A moment bootstrap for the Kondo–Hubbard model on the kagome lattice at n = 1

Spin-½ electrons move on an infinite two-dimensional lattice with sites A, B and C in each cell. Each site i also has a localized spin ½, labelled i′. Each cell's bonds, with the far end's cell offset in brackets, are A–B, A–C, B–C, B–A(1,0), C–A(0,1), B–C(1,−1). Each site has four bonds.

  H = −Σ_bonds t T_ij + Σ_sites [U d_i + J_K S_i·S_i′],

with T_ij = Σ_σ (c†_iσ c_jσ + h.c.), n_i = n_i↑ + n_i↓, d_i = n_i↑ n_i↓ and S_i the spin at i. Here t = 1, U = 4 and J_K = 6. There is n = 1 electron per site, and e is the ground-state energy per site. Which families of operators raise the lower bound on e most?

Bounds on e are rounded outwards (lower ones down, upper ones up). Gaps and percentages come from the rounded bounds.

For any operators O_a, the matrix ⟨O_a† O_b⟩ is positive semidefinite. The expectation values (moments) of a ground state averaged over the symmetries of H obey this. So the least energy of all symmetric moments that do, and that have the given density, is a lower bound, which a sum of squares certifies. Sites are named by position, so B10 is site B of cell (1,0). The equation of motion
  [c↑(A11), H] = −[c↑(B01) + c↑(C10) + c↑(B11) + c↑(C11)] + 4 n↓(A11) c↑(A11) + 3(S(A11′)·σ c(A11))↑
suggests which O to try, with σ the Pauli matrices.

Positive density matrices on single bonds, kept throughout, give e ≥ −5.23373. At that optimum the amplitudes g = ⟨c†_i↑ c_j↑⟩ around the unprimed orbital of a site have Σg² = 4 × 0.208² ≈ 0.173, within Pauli's limit ⟨n↑⟩(1 − ⟨n↑⟩) = 0.500 × 0.500 ≈ 0.250. Operators are taken from windows: those of radius 0 to 2, counted in bonds, around the site A00 hold 1, 5 and 13 sites. Taking as O every c_i and c†_i in the largest window gains nothing at this precision. That optimum has Σg² = 4 × 0.208² ≈ 0.173. The orbital is empty, spin up, spin down or doubly occupied with probabilities 0.0575, 0.4425, 0.4425 and 0.0575, for which Cauchy–Schwarz allows 0.4425(√0.0575 + √0.0575)² ≈ 0.102, so no state has these moments. Adding b_iσ = (2n_i,−σ − 1)c_iσ and S_i′ c_i gives −4.72882. With windows of radius 0, 1 and 2 this bound is −5.23373, −4.73100 and −4.72882.

Upper bounds come from trial states. Uncorrelated sites, filled at random so as to minimize just the on-site terms, have energy −4.5. A Fermi sea among frozen local spins (hardly any net spin) gives e ≤ −1.90892. Separate strips holding 5/6 of the bonds, in matrix-product states of bond dimension 120, give e ≤ −4.62990. A gap is the distance from a lower bound to −4.62990, relative to the energy −4.5 + 4.62990 = 0.12990 gained over the uncorrelated sites.

Each round now tries every remaining family and keeps the best. One-site operators fill the window of radius 2, and the others that of radius 1, which has 6 bonds. Here a pair i, j is a bond; l is two bonds from i; ñ_i = n_i − 1. Adjoints and all spin components are included, and an index may be primed. A ground state also has ⟨[H, O]⟩ = 0, which is tried for number-conserving O of low degree whose equation needs no new moments. Each entry is the rise of the rounded lower bound, in percent of the distance 0.09892 from −4.72882 to the upper bound, and 0 stands for anything under 0.05.
family | new moments at first | round 1 | round 2 | round 3 | round 4 | round 5
{n_i, n_i², S_i S_i′, S_i, c†_i c_j} | 181 | 2.6 | 0 | 0 | 0.1 | 0.2
{c_i c_i, c_i c_j} | 29 | 0.4 | 0 | 0 | 0 | 0
ñ_i c_j | 73 | 1.2 | 0.5 | kept | kept | kept
S_i c_j | 229 | 69.9 | kept | kept | kept | kept
c†_i c_j c_j | 74 | 0.6 | 0.1 | 0.2 | kept | kept
S_i S_j | 105 | 0 | 0 | 0 | 0 | 0
{c†_i b_j, b†_i b_j} | 85 | 0 | 0 | 0 | 0 | 0
c†_i c_l | 15 | 0 | 0 | 0 | 0 | 0
S_i c_l | 225 | 0 | 0.2 | 0.2 | 0.2 | 0.2
⟨[H, O]⟩ = 0 | 0 | 0 | 0 | 0 | 0.3 | kept
Most of what {n_i, n_i², S_i S_i′, S_i, c†_i c_j} offered in round 1 is also supplied by S_i c_j.

In the ladder each row adds to those above it. The last columns are some uncertified means at one optimum. Sums and limits use their unrounded values.
added | moments | largest matrix | seconds for this solve alone | lower bound | gap | S_i·S_i′ | d_i | T_ij | Σg² | its Cauchy–Schwarz limit
bonds only | 36 | 10 | <0.1 | −5.23373 | 465% | −0.633 | 0.058 | 0.832 | 0.173 | 0.102
c_i | 45 | 13 | <0.1 | −5.23373 | 465% | −0.633 | 0.058 | 0.832 | 0.173 | 0.102
{b_i, S_i′ c_i} | 105 | 39 | 0.1 | −4.72882 | 76% | −0.720 | 0.012 | 0.226 | 0.013 | 0.023
S_i c_j | 334 | 63 | 0.5 | −4.65965 | 23% | −0.730 | 0.012 | 0.165 | 0.007 | 0.024
ñ_i c_j | 433 | 75 | 0.8 | −4.65914 | 23% | −0.730 | 0.012 | 0.165 | 0.007 | 0.024
c†_i c_j c_j | 537 | 87 | 1 | −4.65893 | 22% | −0.730 | 0.012 | 0.164 | 0.007 | 0.024
⟨[H, O]⟩ = 0 | 537 | 87 | 0.8 | −4.65867 | 22% | −0.730 | 0.012 | 0.163 | 0.007 | 0.024
S_i c_l | 772 | 103 | 2 | −4.65843 | 22% | −0.730 | 0.012 | 0.162 | 0.007 | 0.024
all the others at once | 1568 | 120 | 4 | −4.65816 | 22% | −0.731 | 0.012 | 0.162 | 0.007 | 0.024

From the bound −4.65843 after round 5, leaving out {b_i, S_i′ c_i} costs 0.07913; S_i c_j costs 0.05853; c_i costs 0.01995; ñ_i c_j costs 0.00080; c†_i c_j c_j costs 0.00051; ⟨[H, O]⟩ = 0 costs 0.00029; S_i c_l costs 0.00024.

The gap 0.02826 of the best bound splits among the terms of H by the difference of their uncertified means:
term | coefficient per site | mean in the bound | in the best trial state | part of the gap
S_i·S_i′ | 6 | −0.7306 | −0.7345 | −0.0234
d_i | 4 | 0.0122 | 0.0100 | −0.0088
T_ij | −2 | 0.1618 | 0.1315 | 0.0606
These approximate parts add up to 0.0284.

Result: −4.65816 ≤ e ≤ −4.62990, a gap of 22%.